Extending a lower bound as orbitals are added: 6 electrons in 6 orbitals of the penta-2,4-dieniminium ion with its C4–C5–N–H13 dihedral at 0°

The penta-2,4-dieniminium ion (C₅H₈N⁺, SMILES C=C/C=C/C=[NH2+], with its heavy atoms numbered from the left), with its C4–C5–N–H13 dihedral at 0°. Bond lengths in Å: C4–C5 1.40; C5–N 1.30; N–H14 1.01. We keep 6 electrons in 6 localized RHF/6-31G orbitals, and freeze the other 38. Filled in the mean field: 1 = σ(C5–N), 2 = σ(N–H14), 3 = π(C5–N). Empty: 4 = π*(C4–C5–N), 5 = σ*(N–H14), 6 = σ*(C5–N).

Let a_p and b_p remove an up and a down electron from orbital p, and E_pq = a_p†a_q + b_p†b_q. Then H = Σ h_pq E_pq + ½ Σ (pq|rs) (E_pq E_rs − δ_qr E_ps) is defined by these rounded integrals, with h_pq = h_qp and (pq|rs) = (qp|rs) = (rs|pq). Any others are set to zero. That can drop small repulsion integrals, apart from their mean field, which we add to h. With that and the rounding, this H is only a model of the active space. Energies are in millihartree.
h11 = −4082, h22 = −3774, h33 = −3296, h44 = −2339, h55 = −2582, h66 = −2672, h12 = −206, h15 = −21, h16 = 440, h25 = −510, h26 = 39, h34 = −409, h56 = 27
(11|11) = 812, (11|22) = 489, (11|33) = 565, (11|44) = 497, (11|55) = 446, (11|66) = 726, (22|22) = 774, (22|33) = 516, (22|44) = 342, (22|55) = 682, (22|66) = 476, (33|33) = 557, (33|44) = 411, (33|55) = 460, (33|66) = 534, (44|44) = 501, (44|55) = 312, (44|66) = 513, (55|55) = 673, (55|66) = 435, (66|66) = 707
(12|12) = 22, (13|13) = 63, (14|14) = 22, (15|15) = 20, (16|16) = 167, (23|23) = 42, (24|24) = 14, (25|25) = 169, (26|26) = 24, (34|34) = 95, (35|35) = 19, (36|36) = 27, (46|46) = 38, (56|56) = 19
(11|12) = 8, (11|15) = −11, (11|16) = −52, (11|25) = 126, (11|26) = −33, (11|34) = 39, (11|56) = 9, (22|12) = 31, (22|15) = 28, (22|16) = −119, (22|25) = 60, (22|34) = 126, (33|12) = 15, (33|16) = −93, (33|25) = 119, (33|34) = 102, (33|56) = 13, (44|16) = 48, (44|25) = 67, (44|26) = −20, (44|34) = −38, (55|12) = 18, (55|15) = 21, (55|16) = −108, (55|26) = 8, (55|34) = 107, (66|15) = −11, (66|16) = −25, (66|25) = 124, (66|26) = −25, (66|34) = 25, (66|56) = 13
(12|15) = 18, (12|16) = −16, (12|25) = 11, (12|26) = −16, (12|34) = 10, (12|56) = −15, (13|23) = 25, (13|24) = 16, (13|35) = 12, (13|36) = −19, (13|45) = 9, (13|46) = −39, (14|36) = −20, (14|46) = 15, (15|26) = −13, (15|56) = −17, (16|25) = −55, (16|26) = −11, (16|34) = −96, (16|56) = −10, (23|24) = 23, (23|35) = 23, (23|36) = −12, (23|45) = 15, (23|46) = −9, (24|35) = 13, (24|45) = 9, (24|46) = −8, (25|34) = 45, (25|56) = 12, (26|34) = 11, (26|56) = 18, (34|56) = 9, (35|45) = 11

We have numbered the empty orbitals roughly in order of falling occupation, from a preliminary diagonalization of the whole active space. We begin with orbitals 1 to 4, dropping every term of H that has another, and then bring back the others one at a time. H, E₀, the operators and the sums over orbitals always refer to the orbitals kept so far.

E₀ is the lowest energy of this finite-basis H for 6 electrons with total spin 0. ⟨H⟩ is linear in the moments γ_pq = ⟨E_pq⟩ and Γ(pq|rs) = ⟨E_pq E_rs⟩ − δ_qr γ_ps, the spin-free one- and two-electron reduced density matrices (RDMs). As H is real, we can take the state to be real, with γ_pq = γ_qp and Γ(pq|rs) = Γ(rs|pq) = Γ(qp|sr). Minimizing ⟨H⟩ over all values of the moments that meet a chosen set of necessary conditions is a semidefinite program, and gives a lower bound (the variational 2-RDM method, or bootstrap).

Our operators are the excitations E_pq, the triplet excitations M_pq = √6 b_p†a_q, the singlet pairs S_pq = b_q a_p + b_p a_q, the triplet pairs T_pq = √6 a_q a_p, the hole pairs S† and T†, and c_p = √2 a_p and c†. The square roots only clear fractions. Averaging a state over all directions of its spin leaves γ and Γ unchanged, so we always do so, for trial states too. Then γ and Γ determine the averages of our operators' products. Normal ordering gives
⟨E_pq†E_rs⟩ = δ_pr γ_qs + Γ(qp|rs)
⟨M_pq†M_rs⟩ = 3δ_pr γ_qs − Γ(qp|rs) − 2Γ(qs|rp)
⟨S_pq†S_rs⟩ = Γ(pr|qs) + Γ(ps|qr)
For holes, add 2δ_pq w_rs + 2δ_rs w_pq − δ_ps w_rq − δ_rq w_ps to each Γ(pq|rs), where w = δ − γ.

The N-representability conditions that we impose are:
- Sum rules, two for the number of electrons and one for the total spin: Σ γ_pp = 6, Σ_r Γ(pq|rr) = 5γ_pq and Σ_r Γ(pr|rq) = −γ_pq.
- Box bounds: 0 ≤ γ_pp ≤ 2, 0 ≤ Γ(pp|qq) ≤ 4, and any other γ is within ±1 and Γ within ±2.
- ⟨A†A⟩ ≥ 0 for each single operator A above.
- The square O†O has ⟨O†O⟩ ≥ 0 for every real combination O of the operators in a chosen basis, so that their moment matrix ⟨A†B⟩ is positive semidefinite. It has a block for each type of operator, and the constant 1 counts as type E. Complete blocks give the P (S, T), Q (S†, T†) and G (E, M) conditions. With only two holes, as at the start, Q alone would already be exact.

This H is small enough to diagonalize, so we do that first. To make a trial state, we take the main kets of the exact lowest state, and optimize and round their amplitudes. This trial state, which we don't normalize, gives an upper bound. In its kets, pq creates the singlet pair a_p†b_q† + a_q†b_p†, and pp creates a_p†b_p†.
ψ = 100|11 22 33⟩ − 10|11 22 44⟩ − 3|11 22 34⟩ − |22 33 44⟩
Its energy is U ≈ −14144.525, and its correlation energy, counted from its first ket, is 9.5. The orbitals hold 2.00, 2.00, 1.98 and 0.02 electrons. By the gap we mean U minus the lower bound, and by a gain or loss a rise or fall of the lower bound. We also solve with complete blocks beforehand, and use that bound and E₀ to judge our progress and decide when to stop.

We start with these operators in the basis:
Complete blocks: E, M, S, T
The bound is then −14145.074.

At each step we look for single operators or small groups that would rule out the current minimizer, and shortlist them, mainly by cheap estimates that use ψ. We try each candidate by solving again, and keep the one that raises the bound most per operator. Those that we show or work through are picked afterwards: the winner, and a sample that favours large gains and violations. Choices are made before rounding, and ties or very near ties are broken arbitrarily. Gains, losses and computed bounds follow from the rounded gaps, so a very small gain or loss shows as zero. Moments, matrix entries, weights and other diagnostics are each rounded from unrounded values, so they can disagree in the last digits, or show as zero when small. Numbers are computed in floating point unless they are called proved. Proved bounds are rounded outwards, and the windows between them come from the printed numbers, as do percentages. By the minimizer we mean the optimal moments, taken near their analytic centre if they aren't unique.

We add nothing here, and accept this gap against the 0.092 that complete blocks would leave. We try removing each operator in turn, and drop 22 that add little. We keep these, with a gap of 0.557:
Block E: all but E21, E22 and E42
Block M: all but M11, M22 and M33

The sum-of-squares certificate for the conditions that we chose, rounded to rational numbers and verified in exact arithmetic, proves E₀ ≥ −14145.082.

With the trial state, we have proved −14145.082 ≤ E₀ ≤ −14144.524, a window of 0.558, or 5.9% of ψ's correlation energy. Our earlier diagonalization gave E₀ ≈ −14144.617, so the lower bound is off by 0.465 and the upper by 0.093.

Now bring back orbital 5, σ*(N–H14). That can lower E₀, so the last lower bound need not hold.

As before, we first diagonalize H, solve with complete blocks, and make a trial state:
ψ = 200|11 22 33⟩ − 19|11 22 44⟩ − 17|11 33 55⟩ − 6|11 22 34⟩ + 3|11 23 45⟩ − 3|11 25 34⟩ − 2|11 22 55⟩ + 2|11 44 55⟩ − 2|22 33 44⟩ − |12 33 55⟩ − |22 33 55⟩
Its energy is U ≈ −14162.814, and its correlation energy, counted from its first ket, is 28. The orbitals hold 2.00, 1.98, 1.98, 0.02 and 0.02 electrons.

With the basis that we have, the bound is −16970.

No operator in the basis acts on the new orbital yet. So for as long as box bounds account for over 30% of the gap, we try whole classes of operators that do, and keep the class that gains most per operator if it closes at least a fifth of the gap. The gap is 2807.
The off-diagonal moments that lower the minimizer's energy most, relative to ψ, are Γ(11|25) = −2 (0.01 in ψ; coefficient 252 in ⟨H⟩, counting every term with this moment), Γ(25|33) = −2 (0.00 in ψ; coefficient 238 in ⟨H⟩), γ25 = 0.40 (0.00 in ψ; coefficient −1020 in ⟨H⟩) and Γ(25|25) = −2 (−0.17 in ψ; coefficient 169 in ⟨H⟩).
add | gain
E15, E25, E35, E45 | 1918
E15, E25, E35, E45, E51, E52, E53, E54, E55 | 2780
E51, E52, E53, E54 | 1749
M15, M25, M35, M45 | 1816
M15, M25, M35, M45, M51, M52, M53, M54, M55 | 2675
M51, M52, M53, M54 | 1289
S15, S25, S35, S45, S55 | 535
S15†, S25†, S35†, S45†, S55† | 427
T15, T25, T35, T45 | 0
T15†, T25†, T35†, T45† | 0
We keep E15, E25, E35 and E45.

The dual solution is a certificate: it writes ⟨H⟩ as the bound plus nonnegative terms, such as weighted squares. A term's slack is its value in ψ, so the slacks add up to the gap and show where the bound, or ψ, falls short. In a tight certificate, an operator's square can therefore have a large weight only if the operator nearly annihilates ψ. A certificate's split into squares isn't unique, so squares that we quote in different places can come from different splits.

The gap is 889.
Slack in each block or other part of the certificate, leaving out any that rounds to zero: box bounds 868, single operators 5, E 13, M 3.
Terms with most slack, taking at most one from each block: 169(2 + Γ(25|25)) has 310; 120(2 − Γ(25|55)) has 240.
Off the diagonal, the energy is lowered most by Γ(25|25) = −2 (−0.17 in ψ; coefficient 169 in ⟨H⟩), Γ(22|25) = −1.98 (0.00 in ψ; coefficient 120 in ⟨H⟩), Γ(15|22) = −2 (0.00 in ψ; coefficient 56 in ⟨H⟩) and Γ(12|15) = −2 (0.00 in ψ; coefficient 36 in ⟨H⟩).
add | gain
E51, E52, E53, E54 | 616
E51, E52, E53, E54, E55 | 862
M15, M25, M35, M45 | 199
M15, M25, M35, M45, M51, M52, M53, M54, M55 | 872
M51, M52, M53, M54 | 194
S15, S25, S35, S45, S55 | 309
S15†, S25†, S35†, S45†, S55† | 264
T15, T25, T35, T45 | 2
T15†, T25†, T35†, T45† | 1
We keep E51, E52, E53, E54 and E55.

Step 1. The gap is 27.26. We try 22 candidates, and show 10.
Slack by part: box bounds 0.7, single operators 5.0, E 19.0, M 2.6.
Terms with most slack: the square of E25 + 0.17 E52 + 0.13 E34 − 0.15 + … with weight 491 has 7; the square of S22† with weight 99 has 2.8.
(a) The minimizer has Γ(25|25) = −0.33 (−0.17 in ψ; coefficient 169 in ⟨H⟩), Γ(22|55) = 0.036 (0.003 in ψ), γ22 = 1.97, γ55 = 0.034 and Γ(25|52) = 0.03. For O = M25 − 0.2 M52,
⟨O†O⟩ = [3γ55 − 2Γ(22|55) − Γ(25|52)] + 0.04[3γ22 − 2Γ(22|55) − Γ(25|52)] + 1.2Γ(25|25) = 0.000 + 0.232 − 0.396 = −0.164, against 0.080 in ψ.
Adding M25 and M52 gains 16.29, and separately they gain 4.57 and 3.02.
(b) The minimizer has γ22 = 1.969 (1.983 in ψ) and Γ(12|15) = −0.12 (0.00 in ψ; coefficient 36 in ⟨H⟩). For A = M12 and B = M51,
⟨A†A⟩ = 3γ22 − 2Γ(11|22) − Γ(12|21) = 0.002
⟨A†B⟩ = −3Γ(12|15) = 0.35, ⟨B†B⟩ = 3γ11 − 2Γ(11|55) − Γ(15|51) = 5.89
So O = A − 0.06B has ⟨O†O⟩ = −0.019, against 0.022 in ψ.
Adding M51 gains 0.73.
Gains from other candidates: E21 → 2.29; M15 → 2.10; M25 → 4.57; M45 → 0.67; M53 → 0.90; S22 and S55 → 8.16; S22†, S33† and S55† → 12.08; S22† and S55† → 10.42.
We keep M25 and M52. To see why M25 and M52 go together, note that M25|11 33 55⟩ = −M52|11 22 33⟩. These kets have amplitudes −17 and 200 in ψ, so they cancel in M25 − 0.085 M52. Its square averages to 0.0016 in ψ, against 0.045 for M25 alone. The new certificate has M52 in the square of M25 + 0.22 M34 + 0.1 M12 − 0.1 M52 + …, with weight 115, and its cross terms with M52 supply 69 of the coefficient 169 of Γ(25|25) in ⟨H⟩.

Step 2. The gap is 10.97. We try 22 candidates, and show 10.
(a) The minimizer has Γ(24|24) = −0.19 (0.00 in ψ; coefficient 14 in ⟨H⟩) and Γ(44|55) = 0.04 (0.00 in ψ). For A = M24, B = M54, C = M23 and D = M42,
⟨A†A⟩ = 3γ44 − 2Γ(22|44) − Γ(24|42) = 0.054
⟨A†B⟩ = −Γ(24|45) − 2Γ(25|44) = −0.017, ⟨B†B⟩ = 3γ44 − 2Γ(44|55) − Γ(45|54) = 0.027
⟨A†C⟩ = 3γ34 − 2Γ(22|34) − Γ(23|42) = 0.004, ⟨B†C⟩ = −Γ(23|45) − 2Γ(25|43) = −0.024, ⟨C†C⟩ = 3γ33 − 2Γ(22|33) − Γ(23|32) = 0.017
⟨A†D⟩ = −3Γ(24|24) = 0.56, ⟨B†D⟩ = −3Γ(24|54) = 0.01, ⟨C†D⟩ = −3Γ(23|24) = 0.02, ⟨D†D⟩ = 3γ22 − 2Γ(22|44) − Γ(24|42) = 5.89
So O = A + 0.9B + 0.7C − 0.1D has ⟨O†O⟩ = −0.029, against 0.11 in ψ.
Adding M54 gains 0.29.
(b) The minimizer has Γ(12|15) = −0.15 (0.00 in ψ; coefficient 36 in ⟨H⟩), γ11 = 1.99, γ55 = 0.03, Γ(11|22) = 3.95, Γ(11|55) = 0.04, Γ(12|21) = −1.97 and Γ(15|51) = −0.02. For O = M15 − M21,
⟨O†O⟩ = [3γ55 − 2Γ(11|55) − Γ(15|51)] + [3γ11 − 2Γ(11|22) − Γ(12|21)] + 6Γ(12|15) = 0.03 + 0.04 − 0.90 = −0.83, against 0.051 in ψ.
Adding M15 gains 3.57.
(c) For O = E15 + 0.9 E21,
⟨O†O⟩ = [γ55 + Γ(15|51)] + 0.81[γ11 + Γ(12|21)] + 1.8Γ(12|15) = 0.01 + 0.02 − 0.27 = −0.24, against 0.014 in ψ.
Adding E21 gains 3.49.
Gains from other candidates: E42 → 0.62; M22 → 0.62; M33 → 1.04; M45 → 0.09; S11, S25 and S44 → 0.67; S22, S33 and S44 → 1.25; S11† and S25† → 3.31.
We keep M15, which moves an electron from σ*(N–H14) to σ(C5–N) and flips its spin. Since M15 puts an electron into the nearly full σ(C5–N), it nearly annihilates ψ, and its square averages to only 0.0003 there. The new certificate has M15 in the square of M15 + 0.31 M25 + 0.12 M34 − 0.12 M21 + …, with weight 54.

In tables, O combines the new operators, and perhaps some already in the basis, so that its square has a negative average at the minimizer.

Steps 3 to 8, showing only what we keep:
step | gap | add | O | ⟨O†O⟩ | in ψ | gain
3 | 7.40 | M51 | M15 − 0.05 M51 | −0.013 | 0.012 | 0.60
4 | 6.80 | M55 | M25 + M55 + 0.6 M44 − 0.1 M52 | −0.032 | 0.0048 | 0.58
5 | 6.22 | S22, S33, S44, S55 | S44 + S55 + 0.2 S22 + 0.2 S33 | −0.18 | 0.089 | 1.77
6 | 4.45 | S11 | S44 + S55 + 0.14 S33 + 0.1 S22 + 0.07 S11 | −0.015 | 0.018 | 0.55
7 | 3.90 | M22 | M12 + 0.7 M22 + 0.7 M55 | −0.0062 | 0.0032 | 0.21
8 | 3.69 | S11†, S33†, S44† | S11† + 0.9 S33† + 0.1 S44† | −0.028 | 0.0009 | 0.43

With 23 operators added, the gap is 3.26. We stop here to keep the program small. We try removing each operator in turn, and drop E41, M13, M23, M31, M41 and M42, which add little. The gap is then 3.38.

The sum-of-squares certificate for the conditions that we chose, rounded to rational numbers and verified in exact arithmetic, proves E₀ ≥ −14166.19.

With the trial state, we have proved −14166.19 ≤ E₀ ≤ −14162.81, a window of 3.38, or 12% of ψ's correlation energy. Our earlier diagonalization gave E₀ ≈ −14163.13, so the lower bound is off by 3.06 and the upper by 0.32.

Now bring back orbital 6, σ*(C5–N).

As before, we first diagonalize H, solve with complete blocks, and make a trial state:
ψ = 500|11 22 33⟩ − 47|11 22 44⟩ − 42|11 33 55⟩ − 29|22 33 66⟩ − 22|11 22 34⟩ + 16|16 22 34⟩ + 9|16 25 33⟩ − 8|13 22 46⟩ − 7|11 22 66⟩ + 7|11 23 45⟩ − 5|11 22 55⟩ − 5|11 25 34⟩ + 5|16 22 44⟩ − 5|22 33 44⟩ − 4|11 26 34⟩ − 4|11 33 66⟩ + 4|11 44 55⟩ + 4|15 26 33⟩ + 4|22 44 66⟩ − 3|12 33 55⟩ − 3|12 33 66⟩ − 3|22 33 55⟩ + 3|33 55 66⟩ − 2|16 34 55⟩ − |16 25 44⟩ + |25 34 66⟩
Its energy is U ≈ −14190.813, and its correlation energy, counted from its first ket, is 56. The orbitals hold 1.98, 1.98, 1.97, 0.03, 0.02 and 0.02 electrons.

With the basis that we have, the bound is −19738.

The gap is 5547.
Slack by part: box bounds 5419, single operators 14, E 72, M 23, S 17, S† 2.
Terms with most slack: 270(2 + Γ(16|44)) has 536; 192(2 − Γ(16|43)) has 389; 192(2 − Γ(16|34)) has 354.
Off the diagonal, the energy is lowered most by Γ(16|22) = 2 (−0.02 in ψ; coefficient −238 in ⟨H⟩), Γ(22|34) = −1.88 (−0.15 in ψ; coefficient 252 in ⟨H⟩) and Γ(16|55) = 2 (0.00 in ψ; coefficient −216 in ⟨H⟩).
add | gain
E16, E26, E36, E46, E56 | 3824
E16, E26, E36, E46, E56, E61, E62, E63, E64, E65, E66 | 5507
E61, E62, E63, E64, E65 | 3466
M16, M26, M36, M46, M56 | 2892
M16, M26, M36, M46, M56, M61, M62, M63, M64, M65, M66 | 4477
M61, M62, M63, M64, M65 | 2313
S16, S26, S36, S46, S56, S66 | 1804
S16†, S26†, S36†, S46†, S56†, S66† | 1104
T16, T26, T36, T46, T56 | 164
T16†, T26†, T36†, T46†, T56† | 6
We keep E16, E26, E36, E46 and E56.

The gap is 1723.
Terms with most slack: 158(2 + Γ(16|66)) has 316; 167(2 + Γ(16|16)) has 315; 62(2 − Γ(12|26)) has 123.
Off the diagonal, the energy is lowered most by Γ(22|34) = −2 (−0.15 in ψ; coefficient 252 in ⟨H⟩), Γ(16|22) = 1.66 (−0.02 in ψ; coefficient −238 in ⟨H⟩), Γ(16|16) = −2 (−0.11 in ψ; coefficient 167 in ⟨H⟩) and γ16 = −0.24 (−0.01 in ψ; coefficient 880 in ⟨H⟩).
add | gain
E61, E62, E63, E64, E65 | 1195
E61, E62, E63, E64, E65, E66 | 1683
M16, M26, M36, M46, M56 | 976
M16, M26, M36, M46, M56, M61, M62, M63, M64, M65, M66 | 1646
M61, M62, M63, M64, M65 | 696
S16, S26, S36, S46, S56, S66 | 1219
S16†, S26†, S36†, S46†, S56†, S66† | 881
T16, T26, T36, T46, T56 | 117
T16†, T26†, T36†, T46†, T56† | 2
We keep E61, E62, E63, E64, E65 and E66.

Step 1. The gap is 39.5. We try 29 candidates, and show 9.
Terms with most slack: the square of E16 + 0.42 E44 + 0.32 E66 − 0.83 + … with weight 430 has 11.
(a) The minimizer has Γ(12|16) = 0.14 (0.00 in ψ; coefficient −32 in ⟨H⟩), γ11 = 1.97, γ22 = 1.98, γ66 = 0.03, Γ(11|11) = 1.94, Γ(22|66) = 0.04 and Γ(26|62) = 0.00. For O = S11† − 0.9 S26†,
⟨O†O⟩ = [4 − 4γ11 + 2Γ(11|11)] + 0.81[2 − γ22 − γ66 + Γ(22|66) + Γ(26|62)] − 3.6Γ(12|16) = 0.00 + 0.02 − 0.50 = −0.48, against 0.027 in ψ.
Adding S26† gains 1.7.
(b) The minimizer has Γ(11|22) = 3.91, Γ(11|66) = 0.03, Γ(12|21) = −1.96 and Γ(16|61) = 0.03. For O = M16 + 0.9 M21,
⟨O†O⟩ = [3γ66 − 2Γ(11|66) − Γ(16|61)] + 0.81[3γ11 − 2Γ(11|22) − Γ(12|21)] − 5.4Γ(12|16) = 0.00 + 0.04 − 0.76 = −0.72, against 0.061 in ψ.
Adding M16 gains 16.6.
(c) The minimizer has Γ(11|11) = 1.937 (1.98 in ψ), Γ(16|16) = −0.28 (−0.11 in ψ; coefficient 167 in ⟨H⟩), γ11 = 1.968 and Γ(66|66) = 0. For O = S11† + 0.1 S66†,
⟨O†O⟩ = [4 − 4γ11 + 2Γ(11|11)] + 0.01[4 − 4γ66 + 2Γ(66|66)] + 0.4Γ(16|16) = 0.002 + 0.039 − 0.112 = −0.071, against 0.0076 in ψ.
Adding S66† gains 7.9.
Gains from other candidates: E21 → 3.5; M26 → 0.9; M56 → 0.1; M63 → 1.2; S66 → 9.4; S25† → 0.2.
We keep M16, which moves an electron from σ*(C5–N) to σ(C5–N) and flips its spin. Since M16 puts an electron into the nearly full σ(C5–N), it nearly annihilates ψ, and its square averages to only 0.022 there. The new certificate has M16 in the square of M16 − 0.38 M34 − 0.31 M25 + 0.07 M43 + …, with weight 129, and its cross terms with M16 supply −37 of the coefficient −40 of Γ(14|36) in ⟨H⟩.

Step 2. The gap is 22.86. We try 29 candidates, and show 11.
Terms with most slack: the square of E16 + 0.28 E66 + 0.27 E44 − 0.67 + … with weight 536 has 6; the square of M16 − 0.42 M34 − 0.35 M25 − 0.25 M44 + … with weight 126 has 4.0.
(a) The minimizer has Γ(16|16) = −0.26 (−0.11 in ψ; coefficient 167 in ⟨H⟩), Γ(11|66) = 0.023 (0.010 in ψ), γ11 = 1.97, γ66 = 0.026 and Γ(16|61) = 0.02. For O = M16 − 0.1 M61,
⟨O†O⟩ = [3γ66 − 2Γ(11|66) − Γ(16|61)] + 0.01[3γ11 − 2Γ(11|66) − Γ(16|61)] + 0.6Γ(16|16) = 0.012 + 0.058 − 0.156 = −0.086, against 0.013 in ψ.
Adding M61 gains 8.80.
(b) The minimizer has Γ(11|11) = 1.96 and Γ(66|66) = 0.000. For O = S66 + 0.1 S11,
⟨O†O⟩ = 2Γ(66|66) + 0.02Γ(11|11) + 0.4Γ(16|16) = 0.000 + 0.039 − 0.104 = −0.065, against 0.0083 in ψ.
Adding S66 gains 4.86.
Gains from other candidates: E21 → 1.61; M11 → 0.38; M23 → 0.07; M33 → 1.15; M35 → 0.09; S34 → 0.17; S22† and S66† → 4.64; S66† → 3.38; T16, T25 and T34 → 0.58.
We keep M61, which moves an electron from σ(C5–N) to σ*(C5–N) and flips its spin. Note that M16|22 33 66⟩ = −M61|11 22 33⟩. These kets have amplitudes −29 and 500 in ψ, so they cancel in M16 − 0.058 M61. Its square averages to 0.0022 in ψ, against 0.022 for M16 alone. The new certificate has M61 in the square of M16 − 0.38 M34 − 0.27 M44 − 0.08 M61 + …, with weight 130, and its cross terms with M61 supply 61 of the coefficient 167 of Γ(16|16) in ⟨H⟩.

Step 3. The gap is 14.06. We try 30 candidates, and show 11.
Terms with most slack: the square of E26 − 0.87 E16 − 0.63 E11 + 1.55 + … with weight 109 has 2.3; the square of S44 + 0.94 S55 + 0.15 S22 + 0.13 S33 + … with weight 41 has 2.2.
(a) The minimizer has Γ(56|65) = −0.018 (0.000 in ψ; coefficient 19 in ⟨H⟩) and Γ(55|55) = 0.025 (0.014 in ψ). For A = M55, B = M11 and C = M66,
⟨A†A⟩ = 3γ55 − 3Γ(55|55) = 0.002
⟨A†B⟩ = −Γ(11|55) − 2Γ(15|51) = 0.007, ⟨B†B⟩ = 3γ11 − 3Γ(11|11) = 0.019
⟨A†C⟩ = −Γ(55|66) − 2Γ(56|65) = 0.018, ⟨B†C⟩ = −Γ(11|66) − 2Γ(16|61) = −0.028, ⟨C†C⟩ = 3γ66 − 3Γ(66|66) = 0.036
So O = A − 0.8B − 0.7C has ⟨O†O⟩ = −0.036, against 0.014 in ψ.
Adding M11 and M66 gains 1.03, and separately they gain 0.41 and 0.24.
(b) The minimizer has Γ(26|26) = −0.16 (−0.02 in ψ; coefficient 24 in ⟨H⟩), Γ(11|11) = 1.97, Γ(12|12) = 0.00, Γ(15|15) = −0.07, Γ(16|16) = −0.14, Γ(22|22) = 1.97, Γ(25|25) = −0.20, Γ(55|55) = 0.025, Γ(56|56) = 0.004 and Γ(66|66) = 0.009. For O = S66 + 0.6 S55 + 0.1 S11 + 0.1 S22,
⟨O†O⟩ = 2Γ(66|66) + 0.72Γ(55|55) + 0.02Γ(11|11) + 0.02Γ(22|22) + 2.4Γ(56|56) + 0.4Γ(16|16) + 0.4Γ(26|26) + 0.24Γ(15|15) + 0.24Γ(25|25) + 0.04Γ(12|12) = 0.115 (diagonal) − 0.175 (cross terms) = −0.060, against 0.015 in ψ.
Adding S66 gains 1.78.
Gains from other candidates: E21 → 1.34; M26 → 0.29; M36 → 0.25; M56 → 0.18; M62 → 0.11; M63 → 0.10; S22†, S55† and S66† → 3.61; S66† → 0.79; T16 and T26 → 0.17.
We keep S66, which takes a singlet pair from σ*(C5–N). Note that S66|22 33 66⟩ = S11|11 22 33⟩. These kets have amplitudes −29 and 500 in ψ, so they cancel in S66 + 0.058 S11. Its square averages to 0.0014 in ψ, against 0.015 for S66 alone. The new certificate has S66 in the square of S66 + 0.45 S55 + 0.22 S44 + 0.1 S11 + 0.08 S22 + …, with weight 42, and its cross terms with S66 supply 14 of the coefficient 24 of Γ(26|26) in ⟨H⟩.

Step 4. The gap is 12.28. We try 29 candidates, and show 7.
add | O | ⟨O†O⟩ | in ψ | gain
E21 | E21 − E56 + 0.8 E15 + 0.5 E12 + 0.3 E34 | −0.030 | 0.021 | 1.39
M36 | M36 + 0.9 M14 | −0.049 | 0.016 | 0.50
S16 | S44 + 0.3 S16 + 0.1 S33 + 0.07 S11 + 0.05 S22 | −0.0015 | 0.026 | 0.05
S26 | S66 + 0.3 S26 + 0.07 S11 + 0.04 S33 + 0.03 S22 | −0.0013 | 0.0070 | 0.05
S22†, S55† | S22† + 0.9 S33† + 0.1 S44† + 0.1 S55† | −0.093 | 0.0037 | 0.74
S66† | S11† + 0.07 S44† + 0.07 S66† | −0.016 | 0.015 | 0.67
T16†, T25† | T16† − T25† | −0.023 | 0.0044 | 0.88
We keep E21, which moves an electron from σ(C5–N) to σ(N–H14). The new certificate has E21 in the square of E56 − 0.93 E11 − 0.66 E21 − 0.24 E15 + 2.87 + …, with weight 110, and its cross terms with E21 supply 35 of the coefficient 36 of Γ(12|15) in ⟨H⟩.

Steps 5 to 8, showing only what we keep:
step | gap | add | O | ⟨O†O⟩ | in ψ | gain
5 | 10.89 | E41 | E14 + 0.07 E41 | −0.0076 | 0.0079 | 0.88
6 | 10.01 | M33 | M55 + 0.5 M33 + 0.4 M22 − 0.3 M34 | −0.0076 | 0.011 | 0.63
7 | 9.38 | S22†, S55†, S66† | S22† + 0.8 S33† + 0.1 S44† + 0.1 S55† + 0.1 S66† | −0.086 | 0.030 | 1.71
8 | 7.67 | T16, T25, T34 | T25 − 0.9 T16 + 0.9 T34 | −0.058 | 0.0024 | 1.88

With 23 operators added, the gap is 5.79. We stop here, and accept this gap against the 3.47 that complete blocks would leave. We try removing each operator in turn, and drop M21, M32 and M51, which add little. The gap is then 5.91.

The sum-of-squares certificate for the conditions that we chose, rounded to rational numbers and verified in exact arithmetic, proves E₀ ≥ −14196.73. These are some of its main squares:
weight | operator | slack
575 | E16 + 0.26 E44 − 0.23 E34 − 0.39 + … | 0.6
460 | E25 + 0.17 E66 + 0.17 E11 − 0.58 + … | 0.3
384 | E11 + 0.95 E66 + 0.69 E44 − 3.2 + … | 0.5
103 | E34 − 0.57 E44 − 0.35 E33 + 0.8 + … | 0.4
59 | M16 − 0.73 M34 − 0.47 M25 + 0.26 M33 + … | 0.2
The sum E11 + E66 counts the electrons in σ(C5–N) and σ*(C5–N) together, and that number fluctuates much less than its parts: its variance is 0.0019 in ψ, against 0.023 for E66 alone.

With the trial state, we have proved −14196.73 ≤ E₀ ≤ −14190.81, a window of 5.92, or 11% of ψ's correlation energy. Our earlier diagonalization gave E₀ ≈ −14191.28, so the lower bound is off by 5.45 and the upper by 0.47.

Here is a summary, with the gaps that complete blocks would leave, alone and with the T1 and T2 conditions (⟨O†O + OO†⟩ ≥ 0 for every cubic O):
orbitals | operators kept | gap | with P, Q and G | with T1 and T2 too
4 | 27 | 0.557 | 0.092 | 0.092
5 | 44 | 3.38 | 1.286 | 0.326
6 | 64 | 5.91 | 3.47 | 0.584